Local energies for the spin-1 XXZ model on a square pyramid

The bonds ⟨ij⟩ are 1–2, 1–4, 1–5, 2–3, 2–5, 3–4, 3–5, 4–5. H = Σ J [Δ SᵢᶻSⱼᶻ − SᵢˣSⱼˣ − SᵢʸSⱼʸ], in the sector whose total Sᶻ is N below its maximum. Enclose the lowest eigenvalue E₀ for
  (a) N = 2; J = 2; Δ = 1
  (b) N = 2; J = 2; Δ = 2
  (c) N = 2; J = 2; Δ = 4

Bounds are rounded outwards (lower ones down, upper ones up). Percentages come from the rounded numbers as printed.

(a) Label each site by its number m of steps down from Sᶻ = 1, and write each coefficient as ψ times the root of the product of the binomial coefficients C(2, m). No off-diagonal element is positive, so by Perron–Frobenius some ground state is nonnegative and has every symmetry. Up to the site permutations (1 2 3 4) and (1 3), the amplitudes (with their weights) are ψ₁ on 20000 (4), ψ₂ on 11000 (16), ψ₃ on 10100 (8), ψ₄ on 10001 (16), ψ₅ on 00002 (1). The weight w counts the configurations that share an amplitude, times that product. H is symmetric for the squared norm Σ wψ², and ⟨H⟩ = Σ wψ(Hψ)/Σ wψ². On the amplitudes, H acts as
  (Hψ)₁ = 4ψ₁ − 8ψ₂ − 4ψ₄
  (Hψ)₂ = −2ψ₁ + 6ψ₂ − 4ψ₃ − 4ψ₄
  (Hψ)₃ = −8ψ₂ + 4ψ₃ − 4ψ₄
  (Hψ)₄ = −ψ₁ − 4ψ₂ − 2ψ₃ − ψ₅
  (Hψ)₅ = −16ψ₄
The row sums are −8, −4, −8, −8, −16, so E₀ ≥ −16 (Gershgorin).

For any positive ψ, the lowest level is a weighted average of the entry-by-entry ratios Hψ/ψ, as the overlap of ψ with that nonnegative ground state shows. So the least ratio is a lower bound (Barta), while ⟨H⟩ is an upper bound. ψ = (1, 1, 1, 1, 2) gives Hψ = (−8, −4, −8, −9, −16), with ratios −8, −4, −8, −9, −8. The least gives E₀ ≥ −9, and ⟨H⟩ = (−32 − 64 − 64 − 144 − 32)/(4 + 16 + 8 + 16 + 4) = −7.

ψ = (5, 4, 5, 6, 13) gives Hψ = (−36, −30, −36, −44, −96), with ratios of about −7.2, −7.5, −7.2, −7.33, −7.38. The least gives E₀ ≥ −15/2 = −7.5, and ⟨H⟩ = (−720 − 1920 − 1440 − 4224 − 1248)/(100 + 256 + 200 + 576 + 169) = −9552/1301 ≤ −7.3420.

ψ = (32, 26, 32, 39, 85) gives Hψ = (−236, −192, −236, −285, −624), with ratios of about −7.375, −7.38, −7.375, −7.31, −7.34. The least gives E₀ ≥ −96/13 ≥ −7.3847, and ⟨H⟩ = (−30208 − 79872 − 60416 − 177840 − 53040)/(4096 + 10816 + 8192 + 24336 + 7225) ≤ −7.3424.

Hence −7.3847 ≤ E₀ ≤ −7.3424, a gap of 0.58% of the trial energy's depth below the best unsymmetrized configuration (at 0). Numerically (uncertified) E₀ ≈ −7.3426, so the lower bound has over 99% of the slack.

(b) Now
  (Hψ)₁ = 8ψ₁ − 8ψ₂ − 4ψ₄
  (Hψ)₂ = −2ψ₁ + 12ψ₂ − 4ψ₃ − 4ψ₄
  (Hψ)₃ = −8ψ₂ + 8ψ₃ − 4ψ₄
  (Hψ)₄ = −ψ₁ − 4ψ₂ − 2ψ₃ + 4ψ₄ − ψ₅
  (Hψ)₅ = −16ψ₄
The row sums are −4, 2, −4, −4, −16, so E₀ ≥ −16.

ψ = (1, 1, 1, 1, 3) gives Hψ = (−4, 2, −4, −6, −16), with ratios of about −4, 2, −4, −6, −5.33. The least gives E₀ ≥ −6, and ⟨H⟩ = (−16 + 32 − 32 − 96 − 48)/(4 + 16 + 8 + 16 + 9) = −160/53 ≤ −3.0188.

ψ = (4, 3, 4, 5, 18) gives Hψ = (−12, −8, −12, −22, −80), with ratios of about −3, −2.67, −3, −4.4, −4.44. The least gives E₀ ≥ −40/9 ≥ −4.4445, and ⟨H⟩ = (−192 − 384 − 384 − 1760 − 1440)/(64 + 144 + 128 + 400 + 324) = −208/53 ≤ −3.9245.

ψ = (4, 3, 4, 6, 24) gives Hψ = (−16, −12, −16, −24, −96), and the ratios are all equal, so E₀ = −4.

(c) Now
  (Hψ)₁ = 16ψ₁ − 8ψ₂ − 4ψ₄
  (Hψ)₂ = −2ψ₁ + 24ψ₂ − 4ψ₃ − 4ψ₄
  (Hψ)₃ = −8ψ₂ + 16ψ₃ − 4ψ₄
  (Hψ)₄ = −ψ₁ − 4ψ₂ − 2ψ₃ + 12ψ₄ − ψ₅
  (Hψ)₅ = −16ψ₄
The row sums are 4, 14, 4, 4, −16, so E₀ ≥ −16.

ψ = (1, 1, 1, 1, 6) gives Hψ = (4, 14, 4, −1, −16), with ratios of about 4, 14, 4, −1, −2.67. The least gives E₀ ≥ −8/3 ≥ −2.6667, and ⟨H⟩ = (16 + 224 + 32 − 16 − 96)/(4 + 16 + 8 + 16 + 36) = 2.

ψ = (1, 1, 1, 2, 20) gives Hψ = (0, 10, 0, −3, −32), with ratios 0, 10, 0, −1.5, −1.6. The least gives E₀ ≥ −8/5 = −1.6, and ⟨H⟩ = (160 − 96 − 640)/(4 + 16 + 8 + 64 + 400) = −48/41 ≤ −1.1707.

ψ = (3, 2, 3, 8, 90) gives Hψ = (0, −2, 0, −11, −128), with ratios of about 0, −1, 0, −1.375, −1.42. The least gives E₀ ≥ −64/45 ≥ −1.4223, and ⟨H⟩ = (−64 − 1408 − 11520)/(36 + 64 + 72 + 1024 + 8100) = −116/83 ≤ −1.3975.

Hence −1.4223 ≤ E₀ ≤ −1.3975, a gap of 1.8% of the trial energy's depth below the best unsymmetrized configuration (at 0). Numerically E₀ ≈ −1.3996, so the lower bound has 92% of the slack.